Is there a complete gap above band 1 of a rectangular lattice with plane group p2mm?

An atom in the infinite continuum has H = −∇² + V with

V = −cos x + 0.5 cos 2x cos y.

The coordinates are the phases bᵢ·r of the cell's reciprocal basis, so ∇² = ∂x² + 1.5∂y², with energies in units of ħ²b₁²/2m. Reciprocal vectors G = (h, j) have integer entries, and |G|² = h² + 1.5j². Bound Δ = min E₂(k) − max E₁(k), over the whole Brillouin zone of the primitive cell.

Bounds are rounded outwards (lower ones down, upper ones up), and squared distances are rounded up. Percentages and bounds on Δ come from the printed numbers, unless marked “before rounding” or “by slope”.

Term by term, V ≥ v = −(1×1 + 0.5×1) = −1.5. Treated as separate oscillators (uncertified), the wells give Δ ≈ 0.21.

well at (in units of π) | per primitive cell | V | curvatures κ | quanta √(2κ) | lowest level
(0, 1) | 1 | −1.50 | 0.750, 3.00 | 1.22, 2.45 | 0.34
(1/3, 0) | 2 | −0.75 | 0.375, 1.50 | 0.866, 1.73 | 0.55
(1, 1) | 1 | 0.50 | 0.750, 1.00 | 1.22, 1.41 | 1.82

Symmetry and time reversal leave 1/4 of the zone, a quadrilateral with corners Γ = (0, 0), X = (1/2, 0), Y = (0, 1/2) and S = (1/2, 1/2), where |k|² ≤ 5/8. Plane waves up to a cutoff give upper bounds. On the rest H(k) ≥ d(G) = (|G| − |k|max)² − 1.5. If every d exceeds 1, subtracting Σ V|G⟩⟨G|V/(d − 1) over them (Schur) gives a lower matrix, whose levels below 1 are lower bounds at every k. Where a coarse search puts the edges, the two matrices give:

G² up to | waves | least d | E₁ at S | E₂ at Y
4 | 11 | (√5.5 − 0.791)² − 1.5 ≈ 0.9 | ≤ 0.0025, no lower bound | ≤ 0.0334, no lower bound
9 | 23 | (√10 − 0.791)² − 1.5 ≈ 4.1 | [−0.0411, −0.0319] | [0.0248, 0.0305]
17.5 | 51 | (√22 − 0.791)² − 1.5 ≈ 13.7 | [−0.036422, −0.036390] | [0.0280717, 0.0280734]
38.5 | 103 | (√40 − 0.791)² − 1.5 ≈ 29.1 | [−0.0364150, −0.0364149] | [0.0280722, 0.0280723]

With 103 waves, the symmetry points and corners show that Δ ≤ 0.0281 + 0.0365 = 0.0646:

k | levels for V = 0 | E₁ | E₂
Γ | 0, 1 (×2) | [−0.3924, −0.3923] | [0.8956, 0.8957]
X | 1/4 (×2) | [−0.3622, −0.3621] | [0.5793, 0.5794]
Y | 3/8 (×2) | [−0.0617, −0.0616] | [0.0280, 0.0281]
S | 5/8 (×4) | [−0.0365, −0.0364] | [0.0645, 0.0646]

In between, use that H(k) − |k|² is affine in k. Cut the domain into six cells and freeze the lowest state of each centre. Its energy is at least E₁ and convex in k, so the corners prove E₁ ≤ 0.0169:

corners | top Ritz value there
Γ, Y, (1/4, 1/4) | −0.3853, −0.0164, −0.2628
Γ, X, (1/4, 1/4) | −0.3388, −0.2915, −0.2847
(1/4, 1/4), Y, (1/4, 1/2) | −0.2691, −0.0102, −0.0122
(1/4, 1/4), (1/4, 1/2), (3/8, 3/8) | −0.2805, −0.0119, −0.1531
(1/4, 1/4), X, S | −0.2526, −0.3510, 0.0169
(3/8, 3/8), (1/4, 1/2), S | −0.1444, −0.0139, 0.0021

For E₂, cut the domain afresh, and in each cell add to the lower matrix a large multiple of the projector on the centre's lowest state. That has rank one, so the least eigenvalue μ is still at most E₂. For any point c, μ − |k − c|² is concave in k, so its least value at the corners bounds the whole cell. With rounded entries this gives E₂ ≥ −0.0088:

corners | μ there | c | squared distance to c | least difference
Γ, (0, 1/4), (1/4, 1/4) | 0.8907, 0.4514, 0.4663 | (0.1, 0.25) | 0.1038, 0.0100, 0.0225 | 0.4414
Γ, X, S | 0.8046, 0.5469, 0.0190 | S | 0.6250, 0.3750, 0 | 0.0190
(0, 1/4), Y, (1/4, 1/4) | 0.4509, −0.0088, 0.4663 | Y | 0.0938, 0, 0.1563 | −0.0088
(1/8, 3/8), Y, (1/4, 1/2) | 0.1881, 0.0097, 0.0259 | (0.09, 0.5) | 0.0247, 0.0081, 0.0256 | 0.0003
(1/4, 1/4), (1/8, 3/8), (1/4, 1/2) | 0.4642, 0.2027, 0.0094 | (1/4, 1/2) | 0.0938, 0.0391, 0 | 0.0094
(1/4, 1/4), (1/4, 1/2), S | 0.4544, 0.0153, 0.0326 | (0.34, 0.5) | 0.1019, 0.0081, 0.0256 | 0.0070

Conversely, E₁ ≥ −0.03641500 at S and E₂ ≤ 0.02807228 at Y, so Δ ≤ 0.06448728. The slack is the distance to that, as a share of its size. Now bisect the worst cell repeatedly, each half keeping its parent's bound if that is better. Here the corner values and distances aren't rounded. For comparison, the last column uses only that √(E + 1.5) has slope at most 1 in k, with at least as many cells.

cells | max E₁ ≤ | min E₂ ≥ | Δ ≥ | slack | time | Δ ≥, by slope
2 + 2 | 0.1193 | −0.0560 | −0.1753 | 372% | 18 ms | −1.6693
6 + 6 | 0.0169 | −0.0088 | −0.0257 | 140% | 81 ms | −0.8665
24 + 24 | −0.0193 | 0.0182 | 0.0375 | 42% | 0.4 s | −0.2849
100 + 100 | −0.03627 | 0.02798 | 0.06425 | 0.37% | 1.6 s | −0.0319
400 + 400 | −0.03641499 | 0.02807226 | 0.06448725 | 4.7×10⁻⁵% | 5.8 s | 0.0406

So 0.06448725 ≤ Δ ≤ 0.06448728, and the gap is complete. Before rounding, the cutoff's uncertainty in the two levels behind the upper bound makes up 86% of this interval. Discarding the cells whose bounds rule them out puts the maximum within 0.00037 of S and the minimum within 0.00025 of Y, up to symmetry, so the gap is indirect. The oscillator estimate is about 3.3 times the gap.

The same proof at other depths gives:

V scaled by | max E₁ | min E₂ | Δ
0.25 | [0.4880, 0.4881] | [0.3450, 0.3452] | [−0.1431, −0.1428]
0.5 | [0.3296, 0.3299] | [0.2668, 0.2669] | [−0.0631, −0.0627]
0.75 | [0.1538, 0.1541] | [0.1570, 0.1573] | [0.0029, 0.0035]
1 | [−0.03641500, −0.03641499] | [0.02807226, 0.02807228] | [0.06448725, 0.06448728]

The gap opens between 0.5 and 0.75 times this depth.